Two qubits with Heisenberg exchange, and two modes with transverse coupling

With Pauli matrices X, Y, Z and untruncated oscillators a and b, in units of a's quantum,
H = 0.5(Z₁ + Z₂) + X₁X₂ + Y₁Y₂ + Z₁Z₂ + a†a + b†b + 0.3(X₁ + X₂)(a + a†) + 0.5(X₁ − X₂)(b + b†).
Bound the ground energy E from below, by sums of squares and by constraints on the ground state's moments.

Bounds are rounded outwards (lower ones down, upper ones up). Gaps and percentages come from the printed numbers, unless stated otherwise.

H is real and commutes with Z₁Z₂(−1)^(a†a + b†b) and the relabelling (2 → 1, 1 → 2, b → −b). A Ritz state with up to 10 quanta gives E ≤ −3.25486851, which is S ≈ 0.255 below the uncoupled level at −3.000. Dropping the squares A†A with A = 0.3(X₁ + X₂) + a and A†A with A = 0.5(X₁ − X₂) + b leaves −0.68 + 0.5(Z₁ + Z₂) + 1.32X₁X₂ + Y₁Y₂ + Z₁Z₂, so E ≥ −4.0000, a gap of 2.9 S.

Any other squares A†A may be dropped too, if what remains acts on the qubits alone. Letting A combine a, a†, b, b† and qubit operators of the same symmetry gives −3.2904, closing 95% of that gap. Further terms in A, the best pair first, with the runners-up in brackets:
Z₁Z₂b and Z₁Z₂b†: −3.2609, 99% closed (in their place, the pair with Y₁Y₂b would reach about −3.2619 and that with X₁X₂b −3.2891).

Pruned and rounded, such a certificate is H = R + Σ Qᵢⱼvᵢ†vⱼ, with Q positive semidefinite and given by its lower triangle:
v = (X₁ + X₂, i(Y₁ + Y₂), a),
Q = [0.387; −0.079, 0.022; 0.3, 0, 1].
v = (X₁ − X₂, i(Y₁Z₂ − Z₁Y₂), b, b†),
Q = [0.302; −0.233, 0.193; 0.318, −0.171, 0.812; 0.182, −0.171, 0, 0.188].
Expanding reproduces H's terms with oscillators, here up to adjoints and relabelling:
X₁a: 0.3
X₁b: 0.318 + 0.182 = 0.5
a†a: 1
b†b: 0.812 + 0.188 = 1
iY₁Z₂b: 0.171 − 0.171 = 0
What remains is R = −1.996 + 0.342(Z₁ + Z₂) + 1.216X₁X₂ + 0.024Y₁Y₂ + 0.068Z₁Z₂, whose lowest eigenvalue gives E ≥ −3.304. This short version closes 93% of the first gap.

Allowing every A that is linear in the oscillators is the same as minimizing ⟨H⟩ over moments of degree 2 with all ⟨A†A⟩ ≥ 0, and gives −3.2604. An eigenstate also has ⟨[H, O]⟩ = 0, which that optimum violates. Of the most violated cases, these four gain most, with shares from unrounded bounds:
[H, X₁b] = −0.5 + 0.5X₁X₂ − X₁b + iY₁b + 2i(Y₁Z₂b − Z₁Y₂b) has the mean 0.029. Imposed alone, it closes 5.5% of what is left.
[H, iY₁Z₂b] = −0.5(Y₁Y₂ + Z₁Z₂) + 2(X₁b − X₂b) + X₁Z₂b − iY₁Z₂b + 0.6(Y₁Y₂ab + Y₁Y₂a†b − Z₁Z₂ab − Z₁Z₂a†b) − Y₁Y₂b² − Y₁Y₂b†b − Z₁Z₂b² − Z₁Z₂b†b has the mean 0.029. Imposed alone, it closes 1.2% of what is left.
[H, X₁Z₂b] = −0.5Z₂ + 0.5iX₁Y₂ + 2i(Y₁b − Y₂b) − X₁Z₂b + iY₁Z₂b − 0.6i(X₁Y₂ab + X₁Y₂a†b) + i(X₁Y₂b² + X₁Y₂b†b) has the mean −0.0054. Imposed alone, it closes under 1% of what is left.
[H, iY₁b] = −0.5Z₁ + 0.5iY₁X₂ + X₁b − iY₁b + 2(X₁Z₂b − Z₁X₂b) − 0.6(Z₁ab + Z₁a†b) − Z₁b² − Z₁b†b has the mean −0.0054. Imposed alone, it closes under 1% of what is left.
A ground state has ⟨O†[H, O]⟩ ≥ 0 as well, since O cannot lower its energy. The cases that limit the fourth moments are
O = a²: ⟨0.6(X₁a†²a + X₂a†²a) + 2a†²a²⟩ ≤ 0.
O = ab: ⟨0.5(X₁a†b†a − X₂a†b†a) + 0.3(X₁a†b†b + X₂a†b†b) + 2a†b†ab⟩ ≤ 0.
O = b²: ⟨X₁b†²b − X₂b†²b + 2b†²b²⟩ ≤ 0.

In the table O runs over the products whose commutator fits the degree, and ⟨Oᵢ†[H, Oⱼ]⟩ is a positive matrix.
constraints | moments | lower bound | gap/S | time
degree 2: squares | 38 | −3.2604 | 0.022 | 20 ms
and [H, O] | 38 | −3.25533 | 0.0018 | 20 ms
and O†[H, O] | 38 | −3.25523 | 0.0014 | 70 ms
degree 4: squares alone | 157 | −3.2604 | 0.022 | 0.1 s
and O†[H, O] for O = a², ab, b² | 157 | −3.25499 | 4.8e-4 | 0.1 s
and [H, O] | 157 | −3.254882 | 5.3e-5 | 0.1 s
and O†[H, O] | 157 | −3.25486867* | 6.3e-7 | 0.5 s
*Proved, but the solver was too inaccurate to tell whether these constraints give more.
Squares of degree 4 alone gain nothing, as their quartic terms cannot cancel. The solver's residuals are bounded with the ground state's ‖aᵏψ‖ ≤ 0.6ᵏ and ‖bᵏψ‖ ≤ 1, which follow from taking those powers for O. Maximizing ⟨H⟩ under the last row's constraints gives E ≤ −3.2548683 with no trial state.

With ⟨H⟩ held below the Ritz bound, the sixth row encloses these moments of the equal mixture of ground states:
moment | first row's optimum (uncertified) | proved
⟨Z₁⟩ | −0.025 | [−0.0234, −0.0232]
⟨X₁X₂⟩ | −0.995 | [−0.9956, −0.9955]
⟨Y₁Y₂⟩ | −0.868 | [−0.8771, −0.8769]
⟨Z₁Z₂⟩ | −0.864 | [−0.8727, −0.8725]
⟨X₁a⟩ | −2e-4 | [−0.0003, −0.0002]
⟨X₁b⟩ | −0.340 | [−0.3182, −0.3179]
⟨a²⟩ | 1e-4 | [0.0001, 0.0002]
⟨a†a⟩ | within 1e-4 of 0 | [0.0000, 0.0001]
⟨b†b⟩ | 0.173 | [0.1498, 0.1500]